Eight quantum particles joined as a zigzag strip of six triangles: bounds from springs

Eight distinguishable particles of mass 1 move in the three-dimensional continuum at zero total momentum. They are bonded along 12, 13, 23, 24, 34, 35, 45, 46, 56, 57, 67, 68, 78, and H = Σpᵢ²/2mᵢ + Σ_bonds v(r), with ħ = 1. Bound the ground-state energy E for v = √r and v = r.

Bounds are rounded outwards (lower ones down, upper ones up), and the constants in their formulas in the safe direction. Percentages come from the printed numbers.

If the kinetic energy is at least Σap², with each p conjugate to its bond, then E is at least the sum of the lowest levels e(a) of ap² + v. The naive split divides each particle's 1/2m equally among its bonds. Any springs kr²/2 on the bonds give a split that wastes nothing: if their ground state has ⟨r²⟩ = (3/2)D on a bond, then a = kD²/2 and p = Σₗ⟨rₗ·r⟩pₗ/⟨r²⟩ (optimized Hall–Post). In the tables D, a and e are rounded down in turn, and sums count each bond of a row. For k = 1 the normal modes' z = ω² solve (z − 4)(z² − 8z + 13)(z⁴ − 14z³ + 67z² − 122z + 58) = 0, and are 0.719, 2.27, 3.23, 4, 4.51, 5.54, 5.73, so Σω = ΣD ≈ 13.02.
bonds | naive a | D | a
12, 78 | 1/4 + 1/6 = 5/12 | 1.098273 | 0.603101
13, 68 | 1/4 + 1/8 = 3/8 | 1.072834 | 0.575486
23, 67 | 1/6 + 1/8 = 7/24 | 0.961199 | 0.461951
24, 57 | 1/6 + 1/8 = 7/24 | 1.011201 | 0.511263
34, 56 | 1/8 + 1/8 = 1/4 | 0.925253 | 0.428046
35, 46 | 1/8 + 1/8 = 1/4 | 0.980610 | 0.480797
45 | 1/8 + 1/8 = 1/4 | 0.923948 | 0.426839

For v = √r, scaling gives e(a) ≥ 1.83339 a^(1/5). The best springs obey k ∝ 1/D^(3/4), solved by iteration (0.08 s) and rounded.
bond | naive e | e at k = 1 | tuned k | D | a | e
12 (×2) | 1.538 | 1.65703 | 0.84 | 1.18268 | 0.58746 | 1.64835
13 (×2) | 1.506 | 1.64157 | 0.86 | 1.14790 | 0.56659 | 1.63647
23 (×2) | 1.432 | 1.57099 | 0.95 | 0.99917 | 0.47421 | 1.57924
24 (×2) | 1.432 | 1.60318 | 0.92 | 1.04771 | 0.50494 | 1.59920
34 (×2) | 1.389 | 1.54722 | 0.99 | 0.94313 | 0.44029 | 1.55597
35 (×2) | 1.389 | 1.58360 | 0.95 | 1.00221 | 0.47710 | 1.58116
45 | 1.389 | 1.54634 | 1 | 0.93584 | 0.43789 | 1.55427
Summing over bonds gives E ≥ 18.761 (naive), 20.75352 (k = 1) and 20.75505 (tuned k). Parabolas α + 0.22 kr²/2 that touch v lie above it, so envelope theory gives Σα + (3/2)Σω ≤ 13.169 + 18.743 × √0.22, and E ≤ 21.961. A Gaussian with variances sD has ⟨H⟩ ≤ 4.6857/s + 16.199 s^(1/4), so E ≤ 20.849 at s = 1.12. Write it as exp(−ρ²/4s). Any function of this hyperradius ρ sees at most −0.89252∇² + 7.6356 √ρ in 21 dimensions, the operator that reproduces those terms, so E ≤ 20.832.
Thus 20.75505 ≤ E ≤ 20.832. Relative to the best upper bound, the three splits fall short by 9.9%, 0.38% and 0.37%, and the envelope misses by 5.4%. Tuning the springs closes 2% of the gap left at k = 1.

For v = r, scaling gives e(a) ≥ 2.3381 a^(1/3). The best springs obey k ∝ 1/√D, solved by iteration (0.07 s) and rounded.
bond | naive e | e at k = 1 | tuned k | D | a | e
12 (×2) | 1.746 | 1.97542 | 0.9 | 1.148930 | 0.594018 | 1.96545
13 (×2) | 1.686 | 1.94479 | 0.91 | 1.118425 | 0.569147 | 1.93763
23 (×2) | 1.550 | 1.80743 | 0.97 | 0.983914 | 0.469522 | 1.81725
24 (×2) | 1.550 | 1.86958 | 0.95 | 1.032985 | 0.506852 | 1.86418
34 (×2) | 1.472 | 1.76208 | 1 | 0.934871 | 0.436991 | 1.77427
35 (×2) | 1.472 | 1.83168 | 0.97 | 0.993037 | 0.478269 | 1.82846
45 | 1.472 | 1.76042 | 1 | 0.930650 | 0.433054 | 1.76892
Summing over bonds gives E ≥ 20.424 (naive), 24.14238 (k = 1) and 24.14340 (tuned k). Parabolas α + 0.801 kr²/2 that touch v lie above it, so envelope theory gives Σα + (3/2)Σω ≤ 8.520 + 19.053 × √0.801, and E ≤ 25.573. A Gaussian with variances sD has ⟨H⟩ ≤ 4.7633/s + 21.012 √s, so E ≤ 24.214 at s = 0.59. Functions of its hyperradius see at most −0.90730∇² + 4.6401 ρ in 21 dimensions, so E ≤ 24.201.
Thus 24.14340 ≤ E ≤ 24.201. Relative to the best upper bound, the three splits fall short by 16%, 0.24% and 0.24%, and the envelope misses by 5.7%. Tuning the springs closes 2% of the gap left at k = 1.